Lattice gas on the Shastry–Sutherland lattice, with a hard core and V₄

The infinite Shastry–Sutherland lattice has sites (1,−2), (−2,−1), (2,1), (−1,2), repeated with periods (6,0) and (0,6), with metric R² = x² + y². Each site has an occupation n = 0 or 1, and H = Σ V nᵢnⱼ, counting each pair once, with couplings labelled by symmetry class. No two particles may form a pair of class 1, 2 or 3.

class | R² | example | pairs per site
1 | 8 | (4,−1) to (2,1) | 1/2
2 | 10 | (2,1) to (−1,2) | 2
3 | 20 | (−2,−1) to (2,1) | 1
4 | 32 | (1,−2) to (5,2) | 1/2

Bound the least energy per site E₀ at each density θ from 0 to close packing, for V₄ = −1.

With spatial averages θ = ⟨n⟩ and P = ⟨nᵢnⱼ⟩, the energy per site is E = (1/2)V₄P₄. An inequality that holds in every state of a small cluster can be averaged over all the cluster's symmetry images. That makes it a linear constraint on these moments in any configuration, periodic or not. Below, a, b, c, … are the values on a cluster's sites, in order, and brackets give the classes of their pairs. Coexisting domains of two structures attain the chord between their points (θ, E). Kanamori's method proves a chord to be E₀ by writing E minus the chord as a sum of nonnegative terms.

For V₄ = −1, E = −(1/2)P₄. A search of periodic cells suggests these structures, with moments (θ, P₄):
I: the empty lattice; (0, 0); E = 0
II: particles only at (4,−7), (−1,−4), (7,−2), (2,1), (−7,2), (−2,5), (8,7), (−5,10), with periods (18,0), (0,18) (36-site cell); (2/9, 2/9); E = −1/9
III: particles only at (5,−10), (10,−7), (−10,−5), (−1,−4), (5,−4), (10,−1), (−4,1), (2,1), (7,4), (13,4), (−8,5), (2,7), (7,10), (−2,11), (−7,14), (1,16), with periods (24,−6), (6,24) (68-site cell); (4/17, 3/17); E = −3/34
IV: particles only at (5,−16), (−1,−10), (5,−10), (11,−10), (14,−5), (−7,−4), (−1,−4), (5,−4), (19,−2), (10,−1), (−4,1), (2,1), (−13,2), (7,4), (13,4), (−8,5), (2,7), (−13,8), (7,10), (−8,11), (−2,11), (−5,16), (1,16), with periods (30,6), (6,30) (96-site cell); (23/96, 7/48); E = −7/96
V: particles only where x − y ≡ 2 mod 3 (4-site cell); (1/4, 0); E = 0

On the pair a (1,−2), b (5,2) [in class 4], L₁ = ⟨b(1−a)⟩ = θ − P₄ ≥ 0.
Chord I–II is exact, as E + (1/2)θ = (1/2)L₁ ≥ 0.
On the 7-site cluster a (1,−2), b (−2,−1), c (4,−1), d (2,1), e (−1,2), f (5,2), g (1,4), add these lines, whose means follow the arrows:
  −g − 2(b + d + e) → −7θ
  −2af → −2P₄
  bg − cg → 0, in a further class 5, with R² = 34
  bc − ag → 0, in a further class 6, with R² = 36
Over 17 allowed states the least sum is −2, so L₂ = 2 − 7θ − 2P₄ ≥ 0.
Chord II–III is exact, as E − ((7/4)θ − 1/2) = (1/4)L₂ ≥ 0.
On a (2,−5), b (−1,−4), c (5,−4), d (1,−2), e (7,−2), f (−2,−1), g (4,−1), k (−4,1), l (2,1), m (8,1), o (−1,2), p (5,2), r (1,4), s (7,4), t (−2,5), u (4,5), v (2,7), add:
  −(a + c + e + k + l + m + v) − 2(f + g + o + r + u) − 3(d + p) → −23θ
  −3lt → −3P₄
  dk + pv − (bk + sv) → 0, in class 5
Over 561 allowed states the least sum is −6, so L₃ = 6 − 23θ − 3P₄ ≥ 0.
Chord III–IV is not proved: E − ((25/7)θ − 164/175) = (11/350)L₂ + (51/350)L₃ ≥ 0 falls 3/350 short.
On the square a (1,−2), b (−2,−1), c (2,1), d (−1,2) [all pairs excluded], only one particle fits, so L₄ = 1 − 4θ ≥ 0.
Chord IV–V is not proved: E − (7θ − 43/24) = (1/6)L₃ + (19/24)L₄ ≥ 0 falls 1/24 short, at moments (1/4, 1/12) for which no structure was found.
Also 1/4 − θ = (1/4)L₄, so V is close-packed.

So at chemical potential μ the ground state has θ = 2/9 for −1/2 < μ < 7/4. This leaves out the structures next to an unproved chord. A linear program at fixed θ also bounds E₀, starting from the range that the one-site moment leaves each term alone (Fréchet's inequalities). The table gives its bound at the θ of II, III, IV and V as larger clusters are admitted, and the worst gap there, relative to |E| = 1/9 of II.

θ | 2/9 | 4/17 | 23/96 | 1/4 | gap
each term alone (Fréchet) | −1/9 | −2/17 | −23/192 | −1/8 | 113%
plus L on ≤ 4 sites | −1/9 | −2/17 | −23/192 | −1/8 | 113%
plus L on ≤ 7 sites | −1/9 | −3/34 | −31/384 | −1/16 | 56%
plus L on ≤ 17 sites | −1/9 | −3/34 | −31/384 | −1/24 | 38%

The searches whose results were kept took 0.6 s.